Temple and Schur bounds for Fe₄ as a square

All 4 sites are Fe³⁺ (s = 5/2). H = Σ J Sᵢ·Sⱼ over 4 bonds (model values, cm⁻¹):
J = 50 on 1–2, 2–3, 3–4
J = 40 on 1–4
Bound E(S), the lowest energy of total spin S, and find the ground state's spin.

Bounds are rounded outwards (lower ones down, upper ones up), and the squared elements w and the terms of Schur's sum are rounded up. Errors and differences come from the printed numbers.

With S(…) summing spins, H is H₀ = 50 S(1,3)·S(2,4) plus V = −10 S₁·S₄. If S(1,3) and S(2,4) have spins a and b, H₀ has Kambe's levels ε = −25 a(a+1) − 25 b(b+1) + 25 S(S+1). Also −10 S₁·S₄ ≥ −10×(5/2)×(5/2) = −62.5.

By Weyl, a sector's nth level is at least its nth ε − 62.5; ρ is this bound for n = 2. Its first Kambe state has ⟨H⟩ = η ≥ E, where each bond of V adds J × projection factors × the dot product of the groups it joins. V's squared elements w to other states follow from 6j symbols, and only nonzero ones are listed. Temple gives E ≥ η − Σw/(ρ − η) if η < ρ. The Schur complement gives E ≥ L if L < ρ and Σ w/(ε − 62.5 − L) ≤ η − L.

S = 0, 6 multiplets: (a, b) = (5, 5) at ε = −1500, (4, 4) at −1000, (3, 3) at −600, (2, 2) at −300, …
  η = −1500 − 10×(1/2)×(1/2)×(−30) = −1425, and ρ = −1062.5.
  To (4, 4) at −1000: w = 10²×275/144 < 190.973
  Temple: E ≥ −1425 − 190.973/362.5 ≥ −1425.527.
  Schur: L = −1425.527 works, as 190.973/363.027 ≤ 0.526058 ≤ 0.527.

S = 1, 15 multiplets: (a, b) = (5, 5) at ε = −1450, (4, 5) at −1200, (5, 4) at −1200, (4, 4) at −950, …
  η = −1450 − 10×(1/2)×(1/2)×(−29) = −1377.5, and ρ = −1262.5.
  To (4, 5) at −1200: w = 10²×3/8 = 37.5
  To (5, 4) at −1200: w = 10²×3/8 = 37.5
  To (4, 4) at −950: w = 10²×11/6 < 183.4
  Temple: E ≥ −1377.5 − 258.4/115 ≥ −1379.747.
  Schur: L = −1378.647 works, as 37.5/116.147 + 37.5/116.147 + 183.4/366.147 ≤ 0.3229 + 0.3229 + 0.5009 = 1.1467 ≤ 1.147.

S = 2, 21 multiplets: (a, b) = (5, 5) at ε = −1350, (4, 5) at −1100, (5, 4) at −1100, (3, 5) at −900, …
  η = −1350 − 10×(1/2)×(1/2)×(−27) = −1282.5, and ρ = −1162.5.
  To (4, 5) at −1100: w = 10²×13/12 < 108.34
  To (5, 4) at −1100: w = 10²×13/12 < 108.34
  To (4, 4) at −850: w = 10²×91/54 < 168.52
  Temple: E ≥ −1282.5 − 385.2/120 ≥ −1285.710.
  Schur: L = −1284.726 works, as 108.34/122.226 + 108.34/122.226 + 168.52/372.226 ≤ 0.8864 + 0.8864 + 0.45274 = 2.22554 ≤ 2.226.

Diagonalization certifies −1425.40234 ≤ E(0) ≤ −1425.40233. Errors from that upper end, relative to η − E ≈ −1425 + 1425.40233 = 0.40233, with Schur and Ritz keeping the lowest Kambe states exactly:
  Weyl: ≥ −1562.5 (34076%)
  Temple: ≥ −1425.527 (31%)
  1 state: ≥ −1425.527 (31%), ≤ −1425 (100%)
  2 states: ≥ −1425.40242 (0.022%), ≤ −1425.40170 (0.16%)
With the true second level, about −951.270, in place of ρ, Temple's formula would give −1425 − 190.973/473.73 ≈ −1425.40313, an error of 0.20%.

For other spins Weyl gives E(3) ≥ −1262.5 from (5, 5), E(4) ≥ −1062.5 from (5, 5), E(5) ≥ −812.5 from (5, 5), and no less for the rest. So S = 0 is lowest, by between −1378.647 + 1425.40233 = 46.75533 and −1377.5 + 1425.40234 = 47.90234 cm⁻¹.